Temple and Schur bounds for Mn₄ as an open chain of 4

Sites 1, 4 are Mn⁴⁺ (s = 3/2); sites 2, 3 are Mn³⁺ (s = 2). H = Σ J Sᵢ·Sⱼ over 3 bonds (model values, cm⁻¹):
J = 20 on 1–2, 3–4
J = −4 on 2–3
Bound E(S), the lowest energy of total spin S, and find the ground state's spin.

Bounds are rounded outwards (lower ones down, upper ones up), and the terms of Schur's sum are rounded up. Errors and differences come from the printed numbers.

With S(…) summing spins, H is H₀ = 20 S₁·S₂ + 20 S₃·S₄ plus V = −4 S₂·S₃. If S(1,2) and S(3,4) have spins a and b, H₀ has Kambe's levels ε = 10 a(a+1) + 10 b(b+1) − 195. Also −4 S₂·S₃ ≥ −4×2×2 = −16.

By Weyl, a sector's nth level is at least its nth ε − 16; ρ is this bound for n = 2. Its first Kambe state has ⟨H⟩ = η ≥ E, where each bond of V adds J × projection factors × the dot product of the groups it joins. V's squared elements w to other states follow from 6j symbols, and only nonzero ones are listed. Temple gives E ≥ η − Σw/(ρ − η) if η < ρ. The Schur complement gives E ≥ L if L < ρ and Σ w/(ε − 16 − L) ≤ η − L.

S = 1, 10 multiplets: (a, b) = (1/2, 1/2) at ε = −180, (1/2, 3/2) at −150, (3/2, 1/2) at −150, (3/2, 3/2) at −120, …
  η = −180 − 4×2×2×(1/4) = −184, and ρ = −166.
  To (1/2, 3/2) at −150: w = 4²×4 = 64
  To (3/2, 1/2) at −150: w = 4²×4 = 64
  To (3/2, 3/2) at −120: w = 4²×5/2 = 40
  Temple: E ≥ −184 − 168/18 ≥ −193.34.
  Schur: L = −190.06 works, as 64/24.06 + 64/24.06 + 40/54.06 ≤ 2.66002 + 2.66002 + 0.73992 = 6.05996 ≤ 6.06.

S = 0, 4 multiplets: (a, b) = (1/2, 1/2) at ε = −180, (3/2, 3/2) at −120, (5/2, 5/2) at −20, (7/2, 7/2) at 120.
  η = −180 − 4×2×2×(−3/4) = −168, and ρ = −136.
  To (3/2, 3/2) at −120: w = 4²×9/2 = 72
  Temple: E ≥ −168 − 72/32 ≥ −170.25.
  Schur: L = −170.12 works, as 72/34.12 ≤ 2.111 ≤ 2.12.

Diagonalization certifies −187.6110 ≤ E(1) ≤ −187.6109. Errors from that upper end, relative to η − E ≈ −184 + 187.6109 = 3.6109, with Schur and Ritz keeping the lowest Kambe states exactly:
  Weyl: ≥ −196 (232%)
  Temple: ≥ −193.34 (159%)
  1 state: ≥ −190.06 (68%), ≤ −184 (100%)
  3 states: ≥ −187.97 (9.9%), ≤ −186.73 (24%)
  6 states: ≥ −187.6116 (0.019%), ≤ −187.6076 (0.091%)
Second-order perturbation theory, −184 − 64/30 − 64/30 − 40/60 ≈ −188.93, is too low by 37% of η − E.

For other spins Weyl gives E(2) ≥ −166 from (1/2, 3/2), E(3) ≥ −136 from (3/2, 3/2), E(4) ≥ −86 from (3/2, 5/2), and no less for the rest. So S = 1 is lowest, by between −170.12 + 187.6109 = 17.4909 and −168 + 187.611 = 19.611 cm⁻¹.